Certifying the spin gap of a C₁₂H₁₂ non-Kekulé diradical with one hexagon in the Pariser–Parr–Pople model

The molecule is C₁₂H₁₂, with the SMILES [CH2]C(=C)c1cccc(C([CH2])=C)c1. Its 12 carbons, numbered in that order, have one π orbital each, and the 12 bonds are 1–2–3, 4–5–…–10, 2–4, 4–12, 8–12 and 9–11. The Hamiltonian is H = −t Σ hᵢⱼ + U Σ nᵢ↑nᵢ↓ + Σ Vᵢⱼ(nᵢ − 1)(nⱼ − 1), where hᵢⱼ = Σσ (c†ᵢσ cⱼσ + h.c.) hops along a bond. Here t = 2.4 eV and U = 11.13 eV. The geometry is idealized as flat, with bonds of 1.4 Å, regular rings, radial bonds from the rings and 120° angles in the chains; 1–2–4–5 and 7–8–9–11 are trans. The last sum has each pair of atoms once. At r Å apart, Vᵢⱼ is the Mataga–Nishimoto form U/(1 + Ur/14.4) rounded to 0.01 eV, which at the shortest distances gives 5.35 eV at 1.40 Å, 3.87 eV at 2.425 Å and 3.52 eV at 2.80 Å.

For 12 π electrons in this finite lattice model, E(S) is the lowest energy with total spin S. Which spin lies lowest, and by how much?

Bounds are rounded outwards (lower ones down, upper ones up). Gaps and ratios come from the rounded numbers.

The Hückel levels are ±5.492, ±4.435, ±3.394, ±2.098, ±1.837 and 0 (twice) eV, so 12 free electrons leave an open shell, with two in the two orbitals at 0 eV. That level is spanned by |1⟩ − |3⟩ and |10⟩ − |11⟩, which share no atom. Atoms 1, 3, 4, 6, 8, 10 and 11 form one sublattice, against five in the other, so Ovchinnikov's rule suggests S = 1. The table has the first four of the seven possible spins.

S | multiplets | free electrons | E(S) ≤ (Lanczos vector)
0 | 226,512 | −34.51 | −21.1238
1 | 382,239 | −34.51 | −21.1356
2 | 196,625 | −30.84 | −18.9019
3 | 44,044 | −26.64 | −16.0386

The trial states suggest Δ = E(0) − E(1) ≈ 0.0118 eV, but a positive lower bound on Δ needs a lower bound on E(0) above −21.1356 eV. We minimize ⟨H⟩ over moments for which ⟨A†B⟩ is a positive semidefinite matrix, and verify the dual solution in interval arithmetic. The sector enters as ⟨A†Z⟩ = 0 for Z = Σnᵢ − 12 and the total Sᶻ − S and S⁺, which annihilate a multiplet's top state. Moments are averaged over particle–hole conjugation and the symmetry (1↔11, 2↔9, 3↔10, 4↔8, 5↔7). Rung 0 draws A and B from 1, cᵢσ, nᵢ, nᵢ↑nᵢ↓, cᵢ↑cᵢ↓ and the spins Sᵢ, and each later rung adds a family, all together with adjoints, spin-rotated images and i ↔ j.

rung | added | moments | seconds | E(0) ≥ | E(1) ≥ | Δ ≥ | Δ ≤
0 | – | 169 and 297 | 0.3 | −34.5102 | −34.5102 | −13.3746 | 13.3864
1 | nᵢ↓cᵢ↑ on the 12 atoms | 218 and 400 | 0.3 | −24.8869 | −24.3541 | −3.7513 | 3.2303
2 | c†ᵢσ cⱼσ′ and cᵢσ cⱼσ′ on the 12 bonds | 467 and 979 | 2.1 | −22.9282 | −22.5833 | −1.7926 | 1.4595
3 | Sᶻᵢcⱼ↑ + S⁻ᵢcⱼ↓ on the 12 bonds | 637 and 1325 | 3.4 | −22.0407 | −21.9006 | −0.9051 | 0.7768
4 | nᵢcⱼ↑ on the 12 bonds | 907 and 1878 | 8.3 | −21.8787 | −21.7511 | −0.7431 | 0.6273
5 | c†ⱼ↓cᵢ↑cᵢ↓ on the 12 bonds | 1277 and 2631 | 19 | −21.7944 | −21.6701 | −0.6588 | 0.5463

No rung proves Δ > 0: the last leaves 0.6706 eV between the bounds on E(0), which is 57 times the expected gap. The differences of each rung's two lower bounds, −0.5328, −0.3449, −0.1401, −0.1276 and −0.1243 eV from rung 1 on, are only estimates, and rungs 1, 2, 3, 4 and 5 have the sign opposite to the trial states'.

Fixing Sᶻ = 0 alone could never prove this order, since the triplet has such a component too. At rung 4 the bound with no condition on the spin is −21.8846 eV, against −21.8787 eV for S = 0.

Some uncertified moments at rung 5, beside the symmetry-averaged trial states', are:

moment | S = 0, optimum | S = 0, trial | S = 1, optimum | S = 1, trial
⟨Sᶻ₁⟩ | 0.000 | 0.000 | 0.275 | 0.300
⟨Sᶻ₂⟩ | 0.000 | 0.000 | −0.070 | −0.088
⟨Sᶻ₃⟩ | 0.000 | 0.000 | 0.275 | 0.300
⟨Sᶻ₄⟩ | 0.000 | 0.000 | 0.021 | 0.027
⟨Sᶻ₅⟩ | 0.000 | 0.000 | −0.003 | −0.031
⟨Sᶻ₆⟩ | 0.000 | 0.000 | 0.010 | 0.017
⟨Sᶻ₁₂⟩ | 0.000 | 0.000 | −0.007 | −0.035
⟨h₁₂⟩ | 1.152 | 1.175 | 1.155 | 1.173
⟨h₂₃⟩ | 1.151 | 1.175 | 1.154 | 1.173
⟨h₂₄⟩ | 0.723 | 0.607 | 0.697 | 0.616
⟨h₄₅⟩ | 1.127 | 1.157 | 1.128 | 1.152
⟨h₄,₁₂⟩ | 1.141 | 1.172 | 1.143 | 1.171
⟨h₅₆⟩ | 1.215 | 1.224 | 1.213 | 1.224
electrons per orbital at −2.098 | 1.830 | 1.856 | 1.821 | 1.855
electrons per orbital at −1.837 | 1.811 | 1.840 | 1.793 | 1.833
electrons per orbital at 0.000 | 1.000 | 1.000 | 1.000 | 1.000
electrons per orbital at 1.837 | 0.189 | 0.160 | 0.207 | 0.166

For the plain Hubbard model on the same graph, in units of t, the first rungs give these lower bounds on Δ.

model | E(1) ≤ | E(0) ≤ | difference | rung 1 | rung 2 | rung 3 | rung 4
Hubbard, U = 1t | −11.843 | −11.842 | 0.001 | −0.291 | −0.206 | −0.085 | −0.077
Hubbard, U = 2t | −9.731 | −9.728 | 0.003 | −0.625 | −0.503 | −0.201 | −0.185
Hubbard, U = 4t | −6.690 | −6.681 | 0.009 | −1.146 | −0.988 | −0.402 | −0.375